Raising a lower bound with many small moment matrices: 6 electrons in 5 orbitals of formyl cyanide with its C2–H bond stretched to 1.45 Å

Formyl cyanide (C₂HNO, SMILES O=CC#N, with its heavy atoms numbered from the left), with its C2–H bond stretched from 1.11 to 1.45 Å. It lies in the xy plane. Bond lengths in Å: O–C2 1.20. We keep 6 electrons in 5 localized RHF/cc-pVDZ orbitals, and freeze the other 22. Filled in the mean field: 1 = σ(C2–H), 2 = πz(O–C2), 3 = p(O). Empty: 4 = πz*(O–C2), 5 = σ*(C2–H).

Let a_p and b_p remove an up and a down electron from orbital p, and E_pq = a_p†a_q + b_p†b_q. Then H = Σ h_pq E_pq + ½ Σ (pq|rs) (E_pq E_rs − δ_qr E_ps) is defined by these rounded integrals, with h_pq = h_qp and (pq|rs) = (qp|rs) = (rs|pq). Any others are set to zero. That can drop small repulsion integrals, apart from their mean field, which we add to h. With that and the rounding, this H is only a model of the active space. Energies are in millihartree.
h11 = −2494, h22 = −2959, h33 = −3030, h44 = −2497, h55 = −2000, h13 = −151, h15 = −306, h24 = −234, h35 = 127
(11|11) = 605, (11|22) = 333, (11|33) = 296, (11|44) = 408, (11|55) = 562, (22|22) = 582, (22|33) = 580, (22|44) = 532, (22|55) = 350, (33|33) = 743, (33|44) = 499, (33|55) = 325, (44|44) = 564, (44|55) = 415, (55|55) = 569
(12|12) = 10, (13|13) = 8, (14|14) = 29, (15|15) = 156, (23|23) = 26, (24|24) = 158, (25|25) = 8, (34|34) = 14, (35|35) = 34, (45|45) = 23
(11|13) = −8, (11|15) = 24, (11|24) = −83, (11|35) = 47, (22|13) = 24, (22|15) = 83, (22|24) = 90, (22|35) = −51, (33|13) = 24, (33|15) = 59, (33|24) = 155, (33|35) = −96, (44|13) = 23, (44|15) = 116, (44|35) = −23, (55|13) = −7, (55|15) = 6, (55|24) = −68, (55|35) = 43
(12|14) = −16, (12|23) = 3, (12|25) = 8, (12|45) = −13, (13|15) = 28, (13|35) = −4, (14|23) = −2, (14|25) = −13, (14|45) = 23, (15|24) = −36, (15|35) = −12, (23|25) = −3, (23|34) = 17, (23|45) = −7, (24|35) = −53, (25|34) = −5, (25|45) = −11, (34|45) = −2

E₀ is the lowest energy of this finite-basis H for 6 electrons with total spin 0. ⟨H⟩ is linear in the moments γ_pq = ⟨E_pq⟩ and Γ(pq|rs) = ⟨E_pq E_rs⟩ − δ_qr γ_ps, the spin-free one- and two-electron reduced density matrices (RDMs). As H is real, we can take the state to be real, with γ_pq = γ_qp and Γ(pq|rs) = Γ(rs|pq) = Γ(qp|sr). Minimizing ⟨H⟩ over all values of the moments that meet a chosen set of necessary conditions is a semidefinite program, and gives a lower bound (the variational 2-RDM method, or bootstrap).

Our operators are the excitations E_pq, the triplet excitations M_pq = √6 b_p†a_q, the singlet pairs S_pq = b_q a_p + b_p a_q, the triplet pairs T_pq = √6 a_q a_p, the hole pairs S† and T†, and c_p = √2 a_p and c†. The square roots only clear fractions. Averaging a state over all directions of its spin leaves γ and Γ unchanged, so we always do so, for trial states too. Then γ and Γ determine the averages of our operators' products. Normal ordering gives
⟨E_pq†E_rs⟩ = δ_pr γ_qs + Γ(qp|rs)
⟨S_pq†S_rs⟩ = Γ(pr|qs) + Γ(ps|qr)
For holes, add 2δ_pq w_rs + 2δ_rs w_pq − δ_ps w_rq − δ_rq w_ps to each Γ(pq|rs), where w = δ − γ.

The N-representability conditions that we impose are:
- Sum rules, two for the number of electrons and one for the total spin: Σ γ_pp = 6, Σ_r Γ(pq|rr) = 5γ_pq and Σ_r Γ(pr|rq) = −γ_pq.
- Box bounds: 0 ≤ γ_pp ≤ 2, 0 ≤ Γ(pp|qq) ≤ 4, and any other γ is within ±1 and Γ within ±2.
- ⟨A†A⟩ ≥ 0 for each single operator A above.
- The square O†O has ⟨O†O⟩ ≥ 0 for every real combination O of the operators in a chosen basis, so that their moment matrix ⟨A†B⟩ is positive semidefinite. It has a block for each type of operator, and the constant 1 counts as type E. Complete blocks give the P (S, T), Q (S†, T†) and G (E, M) conditions.

This H is small enough to diagonalize, so we do that first. To make a trial state, we take the main kets of the exact lowest state, and optimize and round their amplitudes. This trial state, which we don't normalize, gives an upper bound. In its kets, pq creates the singlet pair a_p†b_q† + a_q†b_p†, and pp creates a_p†b_p†.
ψ = 200|11 22 33⟩ − 34|11 33 44⟩ − 28|22 33 55⟩ + 8|11 24 35⟩ − 6|13 22 55⟩ − 5|11 22 55⟩ − 5|11 24 33⟩ − 5|12 33 45⟩ + 5|33 44 55⟩ + 4|11 22 35⟩ − 4|22 33 44⟩ + 3|11 35 44⟩ − |11 24 55⟩ − |13 24 55⟩ + |24 33 55⟩
Its energy is U ≈ −10349.792, and its correlation energy, counted from its first ket, is 62. The orbitals hold 1.96, 1.93, 1.99, 0.07 and 0.05 electrons. By the gap we mean U minus the lower bound, and by a gain or loss a rise or fall of the lower bound. We also solve with complete blocks beforehand, and use that bound and E₀ to judge our progress and decide when to stop.

We start with these operators in the basis:
Complete blocks: M, T†
The bound is then −10684.

Small matrices are cheaper than large ones, so instead of enlarging that basis we now choose small sets of operators of one type, and require each set's own moment matrix to be positive semidefinite. Sets may overlap. A step can start a new set, extend one, or merge two, and its cost is the number of new entries below the diagonal. At each step we look for moves that would rule out the current minimizer, and shortlist them by cheap estimates that use ψ. We try each candidate by solving again, and keep the one that gains most for its cost. Those that we show or work through are picked afterwards: the best of each sort of move, and a random sample of the others. Choices are made before rounding, and ties or very near ties are broken arbitrarily. Gains, losses and computed bounds follow from the rounded gaps, so a very small gain or loss shows as zero. Moments, matrix entries, weights and other diagnostics are each rounded from unrounded values, so they can disagree in the last digits, or show as zero when small. Numbers are computed in floating point unless they are called proved. Proved bounds are rounded outwards, and the windows between them come from the printed numbers, as do percentages. By the minimizer we mean the optimal moments, taken near their analytic centre if they aren't unique.

Steps 1 to 10, showing only what we keep:
step | gap | choice | cost | gain
1 | 334 | start {S23†, S34†} | 1 | 91
2 | 242.5 | start {S33†, S35†} | 1 | 84.9
3 | 157.6 | start {S22†, S24†} | 1 | 33.2
4 | 124.4 | start {S11†, S55†} | 1 | 18.5
5 | 105.9 | start {S15†, S24†} | 1 | 13.4
6 | 92.5 | start {S22†, S44†} | 1 | 9.8
7 | 82.7 | add S45† to {S23†, S34†} | 2 | 8.8
8 | 73.9 | add S33† to {S11†, S55†} | 2 | 5.4
9 | 68.5 | start {E24, E51, E53} | 3 | 4.8
10 | 63.7 | add E42 to {E24, E51, E53} | 3 | 10.4

The dual solution is a certificate: it writes ⟨H⟩ as the bound plus nonnegative terms, such as weighted squares. A term's slack is its value in ψ, so the slacks add up to the gap and show where the bound, or ψ, falls short. In a tight certificate, an operator's square can therefore have a large weight only if the operator nearly annihilates ψ. A certificate's split into squares isn't unique, so squares that we quote in different places can come from different splits.

Step 11. The gap is 53.3. We try 18 candidates, and show 6.
Slack in each block or other part of the certificate, leaving out any that rounds to zero: E 8, M 28, S† 11, T† 6.
Terms with most slack, taking at most one from each block: the square of M45 + 0.39 M25 + 0.34 M21 − 0.3 M14 + … with weight 44 has 9; the square of E24 + 0.26 E42 − 0.2 E53 − 0.14 E51 with weight 107 has 9; the square of S11† + 0.3 S33† + 0.27 S55† with weight 65 has 4.1.
The minimizer has Γ(11|11) = 1.81 (1.95 in ψ) and Γ(15|15) = −0.41 (−0.27 in ψ; coefficient 156 in ⟨H⟩, counting every term with this moment). For A = S11†, B = S35† and C = S55†,
⟨A†A⟩ = 4 − 4γ11 + 2Γ(11|11) = 0.20
⟨A†B⟩ = 2Γ(13|15) = −0.002, ⟨B†B⟩ = 2 − γ33 − γ55 + Γ(33|55) + Γ(35|53) = 0.12
⟨A†C⟩ = 2Γ(15|15) = −0.82, ⟨B†C⟩ = −2γ35 + 2Γ(35|55) = −0.36, ⟨C†C⟩ = 4 − 4γ55 + 2Γ(55|55) = 3.33
So O = A + 0.6B + 0.3C has ⟨O†O⟩ = −0.081, against 0.094 in ψ.
candidate | a violated O | ⟨O†O⟩ | in ψ | cost | gain
merge {S33†, S35†} and {S11†, S33†, S55†} | S11† + 0.6 S35† + 0.3 S55† | −0.081 | 0.094 | 2 | 3.4
merge {S33†, S35†} and {S22†, S24†} | S33† + 0.7 S22† + 0.7 S24† | −0.31 | 0.045 | 4 | 3.3
add S33† to {S22†, S24†} | S33† + 0.6 S22† | −0.12 | 0.043 | 2 | 2.7
add S33† to {S22†, S44†} | S33† + 0.9 S22† + 0.4 S44† | −0.64 | 0.24 | 2 | 3.6
add S15† to {S11†, S33†, S55†} | S15† − 0.8 S33† − 0.2 S55† | −0.12 | 0.13 | 3 | 3.6
start {S12†, S14†} | S14† − 0.8 S12† | −0.11 | 0.042 | 1 | 3.0
We start {S12†, S14†}.

Step 12. The gap is 50.3. We try 19 candidates, and show 5.
The off-diagonal moments that lower the minimizer's energy most, relative to ψ, are Γ(24|33) = −0.17 (−0.07 in ψ; coefficient 310 in ⟨H⟩), Γ(22|35) = 0.27 (0.07 in ψ; coefficient −102 in ⟨H⟩) and Γ(15|15) = −0.40 (−0.27 in ψ; coefficient 156 in ⟨H⟩).
The minimizer has Γ(11|11) = 1.82 (1.95 in ψ) and Γ(15|15) = −0.40 (−0.27 in ψ; coefficient 156 in ⟨H⟩). For A = S11†, B = S35† and C = S55†,
⟨A†A⟩ = 4 − 4γ11 + 2Γ(11|11) = 0.192
⟨A†B⟩ = 2Γ(13|15) = 0.000, ⟨B†B⟩ = 2 − γ33 − γ55 + Γ(33|55) + Γ(35|53) = 0.09
⟨A†C⟩ = 2Γ(15|15) = −0.81, ⟨B†C⟩ = −2γ35 + 2Γ(35|55) = −0.32, ⟨C†C⟩ = 4 − 4γ55 + 2Γ(55|55) = 3.41
So O = A + 0.7B + 0.3C has ⟨O†O⟩ = −0.077, against 0.094 in ψ.
candidate | a violated O | ⟨O†O⟩ | in ψ | cost | gain
merge {S33†, S35†} and {S11†, S33†, S55†} | S11† + 0.7 S35† + 0.3 S55† | −0.077 | 0.094 | 2 | 3.0
add S33† to {S22†, S44†} | S33† + 0.9 S22† + 0.3 S44† | −0.44 | 0.089 | 2 | 2.7
add S45† to {S12†, S14†} | S12† − 0.9 S14† − 0.2 S45† | −0.065 | 0.073 | 2 | 1.7
start {S11, S15, S55} | S55 − 0.8 S15 + 0.2 S11 | −0.21 | 0.025 | 3 | 3.7
start {S15, S55} | S15 − 0.7 S55 | −0.090 | 0.048 | 1 | 0.8
We merge {S33†, S35†} and {S11†, S33†, S55†}.

Step 13. The gap is 47.3. We try 18 candidates, and show 5.
candidate | a violated O | ⟨O†O⟩ | in ψ | cost | gain
merge {S22†, S24†} and {S11†, S33†, S35†, S55†} | S33† + 0.8 S24† + 0.6 S22† − 0.4 S35† − 0.1 S11† + 0.01 S55† | −0.26 | 0.030 | 8 | 2.5
merge {S22†, S24†} and {S22†, S44†} | S22† + 0.7 S24† + 0.2 S44† | −0.058 | 0.010 | 1 | 0.7
add S24† to {S22†, S44†} | S22† + 0.7 S24† + 0.2 S44† | −0.058 | 0.010 | 2 | 0.7
add S33† to {S22†, S44†} | S33† + 0.9 S22† + 0.3 S44† | −0.43 | 0.089 | 2 | 2.4
start {S11, S15, S55} | S55 − 0.7 S15 + 0.2 S11 | −0.19 | 0.024 | 3 | 3.1
We add S33† to {S22†, S44†}.

Step 14. The gap is 44.9. We try 18 candidates, and show 7.
candidate | a violated O | ⟨O†O⟩ | in ψ | cost | gain
merge {S22†, S24†} and {S22†, S33†, S44†} | S33† + 0.9 S24† + 0.01 S44† | −0.11 | 0.017 | 2 | 1.7
add E35 to {E24, E42, E51, E53} | E35 − 0.9 E24 − 0.4 E42 + 0.2 E53 | −0.13 | 0.10 | 4 | 2.2
add S25† to {S12†, S14†} | S14† − 0.8 S12† − 0.6 S25† | −0.062 | 0.046 | 2 | 1.6
add S45† to {S12†, S14†} | S12† − 0.8 S14† − 0.2 S45† | −0.049 | 0.066 | 2 | 1.5
add S24† to {S22†, S33†, S44†} | S33† + 0.9 S24† | −0.11 | 0.015 | 3 | 1.7
start {S11, S15, S55} | S55 − 0.7 S15 + 0.2 S11 | −0.20 | 0.024 | 3 | 3.3
start {S24†, S33†, S35†} | S33† + 0.9 S24† − 0.4 S35† | −0.14 | 0.015 | 3 | 0.7
We start {S11, S15, S55}.

Step 15. The gap is 41.6. We try 19 candidates, and show 8.
The minimizer has Γ(24|35) = 0.33 (0.15 in ψ; coefficient −106 in ⟨H⟩), Γ(24|53) = 0.026 (−0.03 in ψ; coefficient −106 in ⟨H⟩), Γ(24|24) = −0.42 (−0.33 in ψ; coefficient 158 in ⟨H⟩), γ22 = 1.85, γ44 = 0.18, γ55 = 0.143, Γ(24|42) = 0.00 and Γ(35|53) = −0.057. For O = E35 − 0.7 E24 − 0.3 E42,
⟨O†O⟩ = [γ55 + Γ(35|53)] + 0.49[γ44 + Γ(24|42)] + 0.09[γ22 + Γ(24|42)] − 1.4Γ(24|53) − 0.6Γ(24|35) + 0.42Γ(24|24) = 0.086 + 0.088 + 0.167 − 0.036 − 0.198 − 0.176 = −0.069, against 0.044 in ψ.
candidate | a violated O | ⟨O†O⟩ | in ψ | cost | gain
merge {S22†, S24†} and {S15†, S24†} | S15† − S24† − 0.5 S22† | −0.033 | 0.023 | 1 | 0.5
merge {S22†, S24†} and {S22†, S33†, S44†} | S22† + S24† + 0.7 S33† + 0.2 S44† | −0.14 | 0.017 | 2 | 1.3
add E15 to {E24, E42, E51, E53} | E15 − 0.8 E24 − 0.3 E42 + 0.3 E51 | −0.18 | 0.083 | 4 | 2.7
add E35 to {E24, E42, E51, E53} | E35 − 0.9 E24 − 0.4 E42 + 0.2 E53 | −0.19 | 0.10 | 4 | 3.3
add S35 to {S11, S15, S55} | S15 − 0.9 S55 − 0.6 S35 − 0.2 S11 | −0.055 | 0.039 | 3 | 1.3
add S13† to {S15†, S24†} | S15† + 0.7 S13† | −0.039 | 0.0030 | 2 | 1.8
add S24† to {S11†, S33†, S35†, S55†} | S33† + 0.9 S24† − 0.5 S11† | −0.10 | 0.024 | 4 | 1.4
start {S13†, S15†} | S15† + 0.7 S13† | −0.039 | 0.0030 | 1 | 0.8
We add S13† to {S15†, S24†}.

Step 16. The gap is 39.8. We try 19 candidates, and show 8.
Slack by part: E 8.1, M 17.7, S 0.6, S† 9.3, T† 4.1.
Terms with most slack: the square of E24 + 0.23 E42 − 0.18 E53 − 0.11 E51 with weight 156 has 8; the square of M45 − 0.67 M14 + 0.62 M25 + 0.28 M23 + … with weight 26 has 6.
The minimizer has Γ(11|22) = 3.62 (3.79 in ψ) and γ24 = −0.09 (−0.03 in ψ; coefficient −468 in ⟨H⟩). For A = S12†, B = S14† and C = S45†,
⟨A†A⟩ = 2 − γ11 − γ22 + Γ(11|22) + Γ(12|21) = 0.053
⟨A†B⟩ = −γ24 + Γ(11|24) + Γ(12|41) = 0.049, ⟨B†B⟩ = 2 − γ11 − γ44 + Γ(11|44) + Γ(14|41) = 0.04
⟨A†C⟩ = Γ(14|25) + Γ(15|24) = 0.30, ⟨B†C⟩ = −γ15 + Γ(14|45) + Γ(15|44) = −0.02, ⟨C†C⟩ = 2 − γ44 − γ55 + Γ(44|55) + Γ(45|54) = 1.80
So O = A − 0.7B − 0.2C has ⟨O†O⟩ = −0.050, against 0.060 in ψ.
candidate | a violated O | ⟨O†O⟩ | in ψ | cost | gain
merge {S22†, S24†} and {S13†, S15†, S24†} | S15† − S24† − 0.6 S22† + 0.3 S13† | −0.041 | 0.031 | 2 | 0.3
merge {S23†, S34†, S45†} and {S12†, S14†} | S12† + 0.8 S23† − 0.4 S14† − 0.2 S45† | −0.10 | 0.031 | 6 | 3.3
merge {S11†, S33†, S35†, S55†} and {S22†, S33†, S44†} | S11† + 0.9 S22† + 0.3 S44† + 0.2 S55† | −0.27 | 0.080 | 6 | 2.0
add E35 to {E24, E42, E51, E53} | E35 − 0.7 E24 − 0.3 E42 | −0.11 | 0.044 | 4 | 3.9
add S33 to {S11, S15, S55} | S55 − 0.6 S15 + 0.2 S11 + 0.07 S33 | −0.015 | 0.030 | 3 | 0.7
add S11† to {S22†, S33†, S44†} | S22† + 0.6 S11† + 0.3 S44† | −0.10 | 0.085 | 3 | 0.7
start {E24, E35, E42} | E35 − 0.7 E24 − 0.3 E42 | −0.11 | 0.044 | 3 | 1.4
start {S11†, S22†, S44†} | S22† + 0.6 S11† + 0.3 S44† | −0.10 | 0.085 | 3 | 0.6
We add E35 to {E24, E42, E51, E53}.

Step 17. The gap is 35.9. We try 21 candidates, and show 7.
candidate | a violated O | ⟨O†O⟩ | in ψ | cost | gain
merge {S22†, S24†} and {S22†, S33†, S44†} | S22† + 0.9 S24† + 0.8 S33† + 0.2 S44† | −0.055 | 0.015 | 2 | 0.7
merge {S11†, S33†, S35†, S55†} and {S13†, S15†, S24†} | S11† − 0.8 S13† − 0.7 S15† − 0.3 S24† + 0.3 S55† | −0.14 | 0.077 | 12 | 5.5
add E15 to {E24, E35, E42, E51, E53} | E15 − 0.9 E24 − 0.3 E42 + 0.3 E51 | −0.33 | 0.075 | 5 | 7.9
add S35 to {S11, S15, S55} | S15 − 0.6 S35 − 0.6 S55 | −0.043 | 0.042 | 3 | 2.9
add S25† to {S12†, S14†} | S14† − 0.7 S12† − 0.6 S25† | −0.036 | 0.045 | 2 | 0.7
add S33† to {S13†, S15†, S24†} | S33† + 0.6 S13† + 0.5 S24† | −0.046 | 0.0042 | 3 | 0.4
start {E15, E24, E42} | E15 − 0.9 E24 − 0.3 E42 | −0.14 | 0.087 | 3 | 2.4
We add E15 to {E24, E35, E42, E51, E53}.

Step 18. The gap is 27.95. We try 20 candidates, and show 7.
The minimizer has Γ(15|35) = 0.163 (0.06 in ψ; coefficient −24 in ⟨H⟩), Γ(15|15) = −0.318 (−0.27 in ψ; coefficient 156 in ⟨H⟩), Γ(11|11) = 1.88, Γ(11|13) = 0.02, Γ(11|33) = 3.73, Γ(13|31) = −1.85 and Γ(55|55) = 0.068. For O = S55 + 0.2 S11 − 0.2 S13,
⟨O†O⟩ = 2Γ(55|55) + 0.08Γ(11|11) + 0.04[Γ(11|33) + Γ(13|31)] + 0.8Γ(15|15) − 0.8Γ(15|35) − 0.16Γ(11|13) = 0.136 + 0.150 + 0.075 − 0.254 − 0.130 − 0.003 = −0.026, against 0.058 in ψ.
candidate | a violated O | ⟨O†O⟩ | in ψ | cost | gain
merge {S11†, S33†, S35†, S55†} and {S22†, S33†, S44†} | S22† + 0.8 S11† + 0.3 S44† | −0.21 | 0.10 | 6 | 2.74
add E22 to {E15, E24, E35, E42, E51, E53} | E24 − 0.8 E35 + 0.3 E42 + 0.2 E22 − 0.2 E53 | −0.10 | 0.14 | 6 | 2.81
add S13 to {S11, S15, S55} | S55 + 0.2 S11 − 0.2 S13 | −0.026 | 0.058 | 3 | 1.69
add S35 to {S11, S15, S55} | S55 − 0.8 S15 + 0.6 S35 + 0.1 S11 | −0.080 | 0.024 | 3 | 3.11
add S44† to {S22†, S24†} | S22† + 0.7 S24† + 0.16 S44† | −0.025 | 0.0015 | 2 | 0.86
add S15† to {S11†, S33†, S35†, S55†} | S15† − 0.7 S35† − 0.1 S55† | −0.048 | 0.034 | 4 | 2.71
start {S15†, S35†} | S15† − 0.5 S35† | −0.021 | 0.0018 | 1 | 0.95
We add S35 to {S11, S15, S55}.

Step 19. The gap is 24.84. We try 21 candidates, and show 8.
Slack by part: E 4.2, M 13.3, S 0.8, S† 4.4, T† 2.1.
The minimizer has Γ(11|33) = 3.77 (3.90 in ψ) and Γ(11|11) = 1.89 (1.95 in ψ). For A = S11†, B = S13† and C = S55†,
⟨A†A⟩ = 4 − 4γ11 + 2Γ(11|11) = 0.11
⟨A†B⟩ = −2γ13 + 2Γ(11|13) = 0.012, ⟨B†B⟩ = 2 − γ11 − γ33 + Γ(11|33) + Γ(13|31) = 0.02
⟨A†C⟩ = 2Γ(15|15) = −0.62, ⟨B†C⟩ = 2Γ(15|35) = 0.29, ⟨C†C⟩ = 4 − 4γ55 + 2Γ(55|55) = 3.67
So O = A − B + 0.2C has ⟨O†O⟩ = −0.11, against 0.005 in ψ.
candidate | a violated O | ⟨O†O⟩ | in ψ | cost | gain
merge {S11†, S33†, S35†, S55†} and {S22†, S33†, S44†} | S22† + 0.8 S11† + 0.3 S44† | −0.20 | 0.10 | 6 | 3.14
add E33 to {E15, E24, E35, E42, E51, E53} | E24 − 0.8 E35 + 0.3 E42 − 0.2 E53 + 0.1 E33 | −0.072 | 0.057 | 6 | 1.95
add S13† to {S11†, S33†, S35†, S55†} | S11† − S13† + 0.2 S55† | −0.11 | 0.005 | 4 | 2.36
add S22† to {S11†, S33†, S35†, S55†} | S11† + 0.5 S22† + 0.2 S55† | −0.072 | 0.056 | 4 | 1.04
add S33† to {S13†, S15†, S24†} | S33† + 0.8 S13† + 0.6 S24† | −0.070 | 0.0057 | 3 | 0.45
start {S11†, S13†, S55†} | S11† − S13† + 0.2 S55† | −0.11 | 0.005 | 3 | 2.07
start {S13†, S33†} | S33† + 0.8 S13† | −0.024 | <0.0001 | 1 | 0.13
start {S15†, S35†} | S15† − 0.5 S35† | −0.012 | 0.0018 | 1 | 0.25
We start {S11†, S13†, S55†}.

Step 20. The gap is 22.77. We try 19 candidates, and show 5.
Terms with most slack: the square of M14 − 0.48 M25 − 0.31 M54 − 0.26 M45 + … with weight 34 has 4.2; the square of E24 − 0.51 E35 − 0.34 E15 + 0.29 E42 + … with weight 127 has 4.0.
The minimizer has Γ(11|11) = 1.91 (1.95 in ψ) and Γ(14|14) = −0.21 (−0.04 in ψ; coefficient 29 in ⟨H⟩). For A = S11†, B = S55† and C = S44†,
⟨A†A⟩ = 4 − 4γ11 + 2Γ(11|11) = 0.110
⟨A†B⟩ = 2Γ(15|15) = −0.63, ⟨B†B⟩ = 4 − 4γ55 + 2Γ(55|55) = 3.70
⟨A†C⟩ = 2Γ(14|14) = −0.43, ⟨B†C⟩ = 2Γ(45|45) = −0.04, ⟨C†C⟩ = 4 − 4γ44 + 2Γ(44|44) = 3.68
So O = A + 0.2B + 0.1C has ⟨O†O⟩ = −0.045, against 0.039 in ψ.
candidate | a violated O | ⟨O†O⟩ | in ψ | cost | gain
merge {S11†, S33†, S35†, S55†} and {S22†, S33†, S44†} | S11† + 0.9 S22† + 0.3 S44† + 0.2 S55† | −0.38 | 0.080 | 6 | 2.61
add E22 to {E15, E24, E35, E42, E51, E53} | E24 − 0.8 E35 + 0.3 E42 + 0.2 E22 − 0.2 E53 | −0.083 | 0.14 | 6 | 2.44
add S44† to {S11†, S13†, S55†} | S11† + 0.2 S55† + 0.1 S44† | −0.045 | 0.039 | 3 | 1.97
start {S11†, S44†, S55†} | S11† + 0.2 S55† + 0.1 S44† | −0.045 | 0.039 | 3 | 1.35
start {S14†, S25†} | S14† − 0.7 S25† | −0.044 | 0.046 | 1 | 0.19
We add S44† to {S11†, S13†, S55†}.

Step 21. The gap is 20.80. We try 19 candidates, and show 7.
candidate | a violated O | ⟨O†O⟩ | in ψ | cost | gain
merge {S22†, S33†, S44†} and {S11†, S13†, S44†, S55†} | (no short one found with round coefficients and a sizeable violation) | – | – | 6 | 1.39
merge {S13†, S15†, S24†} and {S11†, S13†, S44†, S55†} | S11† − 0.9 S24† + 0.2 S55† + 0.1 S44† | −0.10 | 0.039 | 6 | 2.25
add E22 to {E15, E24, E35, E42, E51, E53} | E24 − 0.8 E35 + 0.3 E42 + 0.2 E22 − 0.2 E53 | −0.095 | 0.14 | 6 | 2.56
add S22† to {S11†, S33†, S35†, S55†} | S11† + 0.6 S22† + 0.2 S55† | −0.074 | 0.071 | 4 | 0.37
add S22† to {S11†, S13†, S44†, S55†} | S11† + S22† + 0.2 S44† + 0.2 S55† | −0.29 | 0.017 | 4 | 0.82
add S24† to {S11†, S13†, S44†, S55†} | S11† − 0.9 S24† + 0.2 S55† + 0.1 S44† | −0.10 | 0.039 | 4 | 1.32
start {S11†, S22†, S44†} | S22† + 0.6 S11† + 0.2 S44† | −0.093 | 0.032 | 3 | 0.40
We add E22 to {E15, E24, E35, E42, E51, E53}.

Steps 22 to 31, showing only what we keep:
step | gap | choice | cost | gain
22 | 18.24 | merge {S22†, S24†} and {S22†, S33†, S44†} | 2 | 3.37
23 | 14.87 | merge {S13†, S15†, S24†} and {S11†, S13†, S44†, S55†} | 6 | 1.83
24 | 13.04 | merge {S11†, S33†, S35†, S55†} and {S11†, S13†, S15†, S24†, S44†, S55†} | 8 | 1.69
25 | 11.35 | add S13 to {S11, S15, S35, S55} | 4 | 0.57
26 | 10.78 | merge {S22†, S24†, S33†, S44†} and {S11†, S13†, S15†, S24†, S33†, S35†, S44†, S55†} | 5 | 0.60
27 | 10.18 | add S44 to {S11, S13, S15, S35, S55} | 5 | 0.90
28 | 9.28 | start {S14†, S25†} | 1 | 0.22
29 | 9.06 | add E11 to {E15, E22, E24, E35, E42, E51, E53} | 7 | 0.66
30 | 8.40 | add E55 to {E11, E15, E22, E24, E35, E42, E51, E53} | 8 | 1.63
31 | 6.77 | add E33 to {E11, E15, E22, E24, E35, E42, E51, E53, E55} | 9 | 1.08

We stop here to keep the program small. We end with 6 sets and 101 entries, for which the bound is −10355.48 and the gap is 5.69:
set | loss if removed
E11, E15, E22, E24, E33, E35, E42, E51, E53, E55 | 46.4
S11, S13, S15, S35, S44, S55 | 3.94
S23†, S34†, S45† | 0.52
S12†, S14† | 0.00
S11†, S13†, S15†, S22†, S24†, S33†, S35†, S44†, S55† | 14.71
S14†, S25† | 0.00
Merging all the sets of each type would take 165 entries and leave a gap of 5.59.

Completing every block, which gives all of P, Q and G, would leave a gap of 3.24. Adding the T1 and T2 conditions as well, ⟨O†O + OO†⟩ ≥ 0 for every cubic O, would leave 0.494.

The sum-of-squares certificate for the conditions that we chose, rounded to rational numbers and verified in exact arithmetic, proves E₀ ≥ −10355.48. These are some of its main squares:
weight | operator | slack
205 | E24 − 0.55 E35 − 0.34 E11 − 0.28 E55 + … | 0.6
98 | T34† − 0.44 T25† + 0.43 T14† − 0.04 T12† + … | 0.5
76 | S11† − 0.23 S24† + 0.22 S35† + 0.16 S55† + … | 0.3
65 | S55 − 0.39 S15 + 0.15 S11 + 0.12 S44 + … | 0.3
61 | M15 − 0.27 M44 − 0.25 M35 + 0.17 M55 + … | 0.5
39 | M24 − 0.44 M35 − 0.3 M22 − 0.27 M33 + … | 0.3
The sum E11 + E55 counts the electrons in σ(C2–H) and σ*(C2–H) together, and that number fluctuates much less than its parts: its variance is 0.013 in ψ, against 0.080 for E11 alone.
Since T34† puts an electron into the nearly full p(O), it nearly annihilates ψ, and its square averages to only 0.020 there.
To see why S11† and S55† go together, note that S11†|22 33 55⟩ = S55†|11 22 33⟩. These kets have amplitudes −28 and 200 in ψ, so they cancel in S11† + 0.14 S55†. Its square averages to 0.0016 in ψ, against 0.078 for S11† alone.

With the trial state, we have proved −10355.48 ≤ E₀ ≤ −10349.79, a window of 5.69, or 9.2% of ψ's correlation energy. Our earlier diagonalization gave E₀ ≈ −10350.26, so the lower bound is off by 5.22 and the upper by 0.47.